Choosing moments to bound the energy of a C₁₂H₁₂ dication with one hexagon in the extended Hubbard model

The neutral parent is C₁₂H₁₂, with the SMILES C=CC(=C)C=Cc1ccccc1. Its 12 carbons, numbered in that order, have one π orbital each, and the 12 bonds are 1–2–3–4, 5–6–…–12, 3–5 and 7–12. The Hamiltonian is H = −t Σ hᵢⱼ + U Σ nᵢ↑nᵢ↓ + V Σ (nᵢ − 1)(nⱼ − 1), where hᵢⱼ = Σσ (c†ᵢσ cⱼσ + h.c.) hops along a bond. Here t = 1, U = 3 and V = 1 on the bonds, so energies are in units of t.

E₀ is the lowest energy of this finite lattice model with 10 π electrons. Which of eight families of constraints raise a lower bound on it most cheaply?

Bounds are rounded outwards (lower ones down, upper ones up). Unless stated otherwise, gaps and percentages come from the printed numbers.

The Hückel levels are ±2.173, ±1.897, ±1.344, ±1, ±0.827 and ±0.437, so 10 free electrons close a shell below a gap of 0.390, at a total of −14.48. With the interaction, the best determinant found, which breaks spin symmetry with |n↑ − n↓| up to 0.48, gives E₀ ≤ −10.229, and a Lanczos vector of spin 0 over 627,264 determinants gives E₀ ≤ −11.084. Their difference, 0.855, serves as the correlation energy.

A ground state makes the matrix ⟨A†B⟩ positive semidefinite for A, B in any list of operators, and has ⟨A†(Σnᵢ − 10)⟩ = 0, so the least ⟨H⟩ under these conditions is a lower bound. The first list has 1, cᵢσ, nᵢ, nᵢ↑nᵢ↓, cᵢ↑cᵢ↓, the spins Sᵢ and their adjoints. Averaging over spin rotations and the symmetry (8↔12, 9↔11) leaves 354 unknown moments, and the bound is −15.577. No state has the optimal moments found. They make atom 9 empty, single and double with probabilities p₀ = 0.091, p₁ = 0.909 and p₂ = 0.000, for which Cauchy–Schwarz limits √(⟨h₈₉⟩² + ⟨h₉,₁₀⟩²) to √(8p₁)(√p₀ + √p₂) = 0.81, yet they have √(1.460² + 1.169²) = 1.87.

At atom 3 the equations of motion are
  [c₃↑, H] = −c₂↑ − c₄↑ − c₅↑ + 3n₃↓c₃↑ + φc₃↑,
  [n₃↓c₃↑, H] = 3n₃↓c₃↑ + φn₃↓c₃↑ − (n₃↓c₂↑ − S⁻₃c₂↓ + c†₂↓c₃↑c₃↓) − (n₃↓c₄↑ − S⁻₃c₄↓ + c†₄↓c₃↑c₃↓) − (n₃↓c₅↑ − S⁻₃c₅↓ + c†₅↓c₃↑c₃↓),
where φ = (n₂ − 1) + (n₄ − 1) + (n₅ − 1) is the potential of the other atoms.
They suggest some of these eight candidates, each taken together with adjoints, spin-rotated images and i ↔ j:
- Hubbard operators: nᵢ↓cᵢ↑ on the 12 atoms
- bond hops: c†ᵢσ cⱼσ′ on the 12 bonds
- spin-dressed electrons: Sᶻᵢcⱼ↑ + S⁻ᵢcⱼ↓ on the 12 bonds
- pair-dressed holes: c†ⱼ↓cᵢ↑cᵢ↓ on the 12 bonds
- electron triples: cᵢ↑cᵢ↓cⱼ↑ on the 12 bonds
- exchange operators: Sᵢ·Sⱼ on the 12 bonds
- distant spin dressings: Sᶻᵢcₖ↑ + S⁻ᵢcₖ↓ on the 14 pairs i, k two bonds apart
- three-site density matrices: ρ ⪰ 0 on the 14 connected triples

Each round tries every candidate left. The table gives the share of the remaining gap that it closes, and in brackets the moments that it adds. Of those that close at least 2% and a third of the round's largest share, the best per added moment is kept. A row ends when its family is kept. We stop after six rounds. Figures for sets whose bounds aren't printed use unrounded values.

candidate | round 1 | round 2 | round 3 | round 4 | round 5 | round 6
Hubbard operators | 29% (142)
bond hops | 71% (409) | 61% (391)
spin-dressed electrons | 0% (339) | 9% (468) | 14% (437) | 25% (355)
pair-dressed holes | 19% (321) | 1% (459) | 8% (437) | 7% (355) | 9% (599)
electron triples | 0.1% (214) | 17% (196) | 3% (185) | 3% (123) | 0.3% (123) | 0.3% (123)
exchange operators | 0% (198) | 0% (198) | 4% (279) | 6% (208) | 3% (208) | 3% (208)
distant spin dressings | 0% (410) | 3% (540) | 6% (500) | 8% (480) | 6% (788) | 7% (1047)
three-site density matrices | 69% (754) | 65% (696) | 29% (603)

round | added | moments | largest block | seconds for the kept set | E₀ ≥ | gap/correlation energy
1 | Hubbard operators | 496 | 20 | 0.3 | −14.279 | 374%
2 | bond hops | 887 | 38 | 1.0 | −12.322 | 145%
3 | three-site density matrices | 1490 | 38 | 3.6 | −11.969 | 104%
4 | spin-dressed electrons | 1845 | 38 | 4.4 | −11.744 | 77%
5 | pair-dressed holes | 2444 | 56 | 13 | −11.683 | 70%
6 | exchange operators | 2652 | 56 | 14 | −11.663 | 68%

The electron triples work together with the Hubbard operators: they raise the bound by 0.006 in round 1, but by 0.541 in round 2. Once the bond hops are in, the gain from three-site density matrices falls from 2.075 to 0.353. Leaving one family out of the final set multiplies its gap by 1.09 (Hubbard operators), 1.45 (bond hops), 1.35 (three-site density matrices), 1.35 (spin-dressed electrons), 1.10 (pair-dressed holes) and 1.03 (exchange operators).

Here are some uncertified moments of the optima found, beside the symmetry-averaged trial state's. Some spin correlations are left out.

moment | round 1 | round 2 | round 6 | trial state
⟨n₁⟩ | 0.774 | 0.792 | 0.824 | 0.842
⟨n₂⟩ | 0.839 | 0.866 | 0.917 | 0.936
⟨n₃⟩ | 0.920 | 0.913 | 0.891 | 0.896
⟨n₄⟩ | 0.675 | 0.700 | 0.616 | 0.566
⟨n₅⟩ | 0.795 | 0.805 | 0.784 | 0.741
⟨n₁↑n₁↓⟩ | 0.033 | 0.053 | 0.075 | 0.084
⟨n₂↑n₂↓⟩ | 0.111 | 0.113 | 0.150 | 0.155
⟨n₃↑n₃↓⟩ | 0.196 | 0.170 | 0.170 | 0.172
⟨n₄↑n₄↓⟩ | 0.020 | 0.026 | 0.022 | 0.020
⟨n₅↑n₅↓⟩ | 0.083 | 0.080 | 0.086 | 0.075
⟨h₁₂⟩ | 1.470 | 1.441 | 1.489 | 1.551
⟨h₂₃⟩ | 0.918 | 0.902 | 0.928 | 0.868
⟨h₃₄⟩ | 1.286 | 1.300 | 1.201 | 1.194
⟨h₃₅⟩ | 1.028 | 0.964 | 0.984 | 1.019
⟨h₅₆⟩ | 1.222 | 1.222 | 1.175 | 1.047
⟨S₁·S₂⟩ | – | – | −0.344 | −0.376
⟨S₂·S₃⟩ | – | – | −0.112 | −0.095
⟨S₃·S₄⟩ | – | – | −0.173 | −0.165
⟨S₃·S₅⟩ | – | – | −0.134 | −0.135

The mean occupations per one-electron orbital, each rounded on its own, are:

level | round 1 | round 2 | round 6 | trial state
−2.173 | 1.991 | 1.987 | 1.955 | 1.950
−1.897 | 1.982 | 1.965 | 1.946 | 1.932
−1.344 | 1.940 | 1.916 | 1.895 | 1.871
−1.000 | 1.730 | 1.612 | 1.739 | 1.914
−0.827 | 1.589 | 1.648 | 1.750 | 1.741
−0.437 | 0.728 | 0.688 | 0.460 | 0.294
0.437 | 0.016 | 0.032 | 0.059 | 0.067
0.827 | 0.008 | 0.060 | 0.067 | 0.076
1.000 | 0.008 | 0.018 | 0.033 | 0.063
1.344 | 0.003 | 0.020 | 0.035 | 0.041
1.897 | 0.002 | 0.030 | 0.029 | 0.026
2.173 | 0.001 | 0.024 | 0.031 | 0.026

With the multipliers checked in interval arithmetic, the families kept give −11.663 ≤ E₀ ≤ −11.084. For other values of V, here is the bracket with the first list and Hubbard operators, and the share of it that one more family closes.

V | 0 | 0.375 | 0.75 | 1.5 | 3
E₀ ≤ | −9.763 | −10.174 | −10.679 | −12.140 | −20.002
E₀ ≥ | −10.933 | −12.041 | −13.314 | −16.690 | −28.198
bond hops | 11% | 43% | 56% | 68% | 50%
spin-dressed electrons | 60% | 30% | 15% | 2% | 4%
pair-dressed holes | 7% | 4% | 2% | 1% | 2%
electron triples | 0% | 34% | 25% | 10% | 18%
exchange operators | 0% | 0% | 0% | 0% | 0%
distant spin dressings | 20% | 9% | 5% | 1% | 1%
three-site density matrices | 44% | 59% | 64% | 66% | 74%